Casimir bounds for a Heisenberg magnet on a square

Site i has spin sᵢ and spin vector Sᵢ (ħ = 1). Enclose the lowest eigenvalue E₀ of
  (a) H = S₁·S₂ + S₁·S₄ + S₂·S₃ + S₃·S₄, with all spins 1/2
  (b) H = S₁·S₂ + S₁·S₄ + S₂·S₃ + S₃·S₄, with all spins 3/2
  (c) H = S₁·S₂ + S₁·S₄ + S₂·S₃ + S₃·S₄, with all spins 2
  (d) H = S₁·S₂ + S₁·S₄ + S₂·S₃ + S₃·S₄, with all spins 1

(a) Giving each term its own lowest eigenvalue, E₀ ≥ −3. Larger blocks can do better, and the addition of angular momenta solves some of them.

If the spins of two groups of sites add up to p ≥ q, the scalar product of their spin vectors is at least −q(p + 1). Allowing stars (a site with some of its neighbours), write H as the sum of the left sides in
  S₂·(S₁ + S₃) ≥ −(1/2)·2 = −1
  S₄·(S₁ + S₃) ≥ −1
So E₀ ≥ −2.

For an upper bound, take the state with
  S₁ + S₃ (spin 1) and S₂ + S₄ (spin 1) coupled to spin 0, with scalar product −2
In a group of sites at its largest spin p, Sᵢ acts as sᵢ/p times the group's spin, and an inner bond gives sᵢsⱼ. This gives ⟨H⟩ = −1/2 − 1/2 − 1/2 − 1/2 = −2. The bounds meet, so E₀ = −2.

(b) Term by term, E₀ ≥ −15.

Allowing stars, write H as the sum of the left sides in
  S₂·(S₁ + S₃) ≥ −(3/2)·4 = −6
  S₄·(S₁ + S₃) ≥ −6
So E₀ ≥ −12.

For an upper bound, take the state with
  S₂ + S₄ (spin 3) and S₁ + S₃ (spin 3) coupled to spin 0, with scalar product −12
This gives ⟨H⟩ = −3 − 3 − 3 − 3 = −12. The bounds meet, so E₀ = −12.

(c) Term by term, E₀ ≥ −24.

Allowing stars, write H as the sum of the left sides in
  S₂·(S₁ + S₃) ≥ −2·5 = −10
  S₄·(S₁ + S₃) ≥ −10
So E₀ ≥ −20.

For an upper bound, take the state with
  S₁ + S₃ (spin 4) and S₂ + S₄ (spin 4) coupled to spin 0, with scalar product −20
This gives ⟨H⟩ = −5 − 5 − 5 − 5 = −20. The bounds meet, so E₀ = −20.

(d) Term by term, E₀ ≥ −8.

Allowing stars, write H as the sum of the left sides in
  S₂·(S₁ + S₃) ≥ −1·3 = −3
  S₄·(S₁ + S₃) ≥ −3
So E₀ ≥ −6.

For an upper bound, take the state with
  S₁ + S₃ (spin 2) and S₂ + S₄ (spin 2) coupled to spin 0, with scalar product −6
This gives ⟨H⟩ = −3/2 − 3/2 − 3/2 − 3/2 = −6. The bounds meet, so E₀ = −6.